Pairing of 19 active electrons in shells on a sphere's surface: quasi-spin bounds

Above four frozen levels, the model keeps four levels (l=4, l=5, l=6, l=7) at ε = 0, 5, 11, 18 (in model units), with room for 9, 11, 13, 15 time-reversed pairs. Of the 19 electrons, one in l=5 stays unpaired (seniority 1), and its fixed energy 5 is left out. With p_j pairs in level j, and S₊ = Σ S_j₊ creating a pair in any state,
H = 10 p₂ + 22 p₃ + 36 p₄ − G S₊S₋, G = 0.6.
Bound the lowest energy E in this sector.

Bounds are rounded outwards (lower ones down, upper ones up), and the terms that go into them to the safe side. Gaps come from the printed numbers, unless stated otherwise.

Blocking leaves Ω = 9, 10, 13, 15 places for 9 pairs. The levels are quasi-spins 9/2, 5, 13/2, 15/2, with S_j₊S_j₋ = p_j(Ω_j − p_j + 1). The Fermi sea p = (9, 0, 0, 0) gives E ≤ 0 − 0.6·(9·1) = −5.4. The total quasi-spin is ≤ 47/2, so its Casimir gives S₊S₋ ≤ 9·39 = 351 and E ≥ 0 − 0.6·351 = −210.6. The state φ that attains 351 fills each level to 9/47, and has energy (9/47)·926 − 210.6 ≤ −33.2.

Schur complement. The state φ draws 9 of 47 places without replacement, so its energy variance is (9·38/46)·[26732/47 − (926/47)²] ≤ 1342.67. Orthogonal to φ the quasi-spin is ≤ 45/2, so S₊S₋ ≤ 8·38 and H ≥ 0 − 0.6·304 = −182.4. With φ's energy rounded down, the lower root of (−33.29 − E)(−182.4 − E) = 1342.67 gives E ≥ −191.0.

Cooper pairs as bosons. Since p_j ≥ S_j₊S_j₋/Ω_j, Cauchy–Schwarz shows that each pair has at least the energy z, for any z < 0 with G Σ Ω_j/(2ε_j − z) ≤ 1. At z = −14.71 that sum is 0.6·(9/14.71 + 10/24.71 + 13/36.71 + 15/50.71) < 1, so E ≥ 9·(−14.71) ≥ −132.4.

Cauchy–Schwarz. With weights w = 0.28, 0.25, 0.25, 0.22 of sum 1, S₊S₋ ≤ Σ S_j₊S_j₋/w_j, so H ≥ Σ f_j(p_j) with convex f_j:
f₁ = −(0.6/0.28) p(10 − p), increments −19.3, −15.0, −10.7, −6.4, …, 15.0
f₂ = 10 p − (0.6/0.25) p(11 − p), increments −14.0, −9.2, −4.4, 0.4, …, 29.2
f₃ = 22 p − (0.6/0.25) p(14 − p), increments −9.2, −4.4, 0.4, 5.2, …, 48.4
f₄ = 36 p − (0.6/0.22) p(16 − p), increments −4.9, 0.5, 6.0, 11.5, …, 71.5
The 9 smallest increments end at −4.4 (next: −4.4) and give p = (4, 3, 1, 1), so E ≥ −51.43 − 27.6 − 9.2 − 4.91 ≥ −93.2.

Barta. No off-diagonal element of H is positive, so E is at least the least local energy Hψ/ψ of any ψ > 0. With the amplitude Π x_j^p_j on each placement of the 9 pairs, Hψ/ψ = Σ 2ε_j p_j − G[9 + (Σ p_j/x_j)(Σ (Ω_j − p_j) x_j)]. For x = 1, 0.595, 0.401, 0.29, the five lowest of the 220 fillings p and the highest are
(0, 9, 0, 0): 90 − 0.6·(9 + 15.127·19.158) ≥ −89.3
(0, 0, 0, 9): 324 − 0.6·(9 + 31.035·21.903) ≥ −89.3
(9, 0, 0, 0): 0 − 0.6·(9 + 9·15.513) ≥ −89.2
(0, 0, 9, 0): 198 − 0.6·(9 + 22.444·20.904) ≥ −89.0
(0, 0, 1, 8): 310 − 0.6·(9 + 30.08·21.792) ≥ −88.8
(5, 0, 0, 4): 144 − 0.6·(9 + 18.794·18.353) ≥ −68.4
So E ≥ −89.3.

The projected BCS state (S₁₊ + 0.62 S₂₊ + 0.39 S₃₊ + 0.27 S₄₊)⁹|blocked⟩/9! has a squared norm of about 35095, the t⁹ coefficient of (1 + t)⁹ (1 + 0.3844 t)¹⁰ (1 + 0.1521 t)¹³ (1 + 0.0729 t)¹⁵. It has ⟨p⟩ ≈ 4.22, 2.47, 1.46, 0.852 and, from unrounded values, Σ 2ε_j⟨p_j⟩ ≤ 87.5073 and ⟨S₊S₋⟩ ≥ 278.8983, so E ≤ 87.5073 − 0.6·278.8983 ≤ −79.831. Barta's least and greatest local energies Hψ/ψ for a converged ψ > 0 (220 components, 20 ms) give −79.868 ≤ E ≤ −79.867, with ⟨p⟩ ≈ 4.22, 2.45, 1.48, 0.844. That upper bound is a gain of 74.467 on the sea, of which this projected state misses 0.048%.

The column G = 0.6 gives the gap from each lower bound above to −79.867, as a share of that gain. The other two use their own gains, and retuned, unrounded bounds.
method | G = 0.15 | G = 0.6 | G = 2.4 | time
Casimir | 7410% | 176% | 25% | <1 ms
Schur | 7483% | 149% | 11% | <1 ms
bosons | 8.3% | 71% | 15% | 60 ms
Cauchy–Schwarz | 1.5% | 18% | 9.0% | 30 ms
Barta | 551% | 13% | 0.39% | 40 ms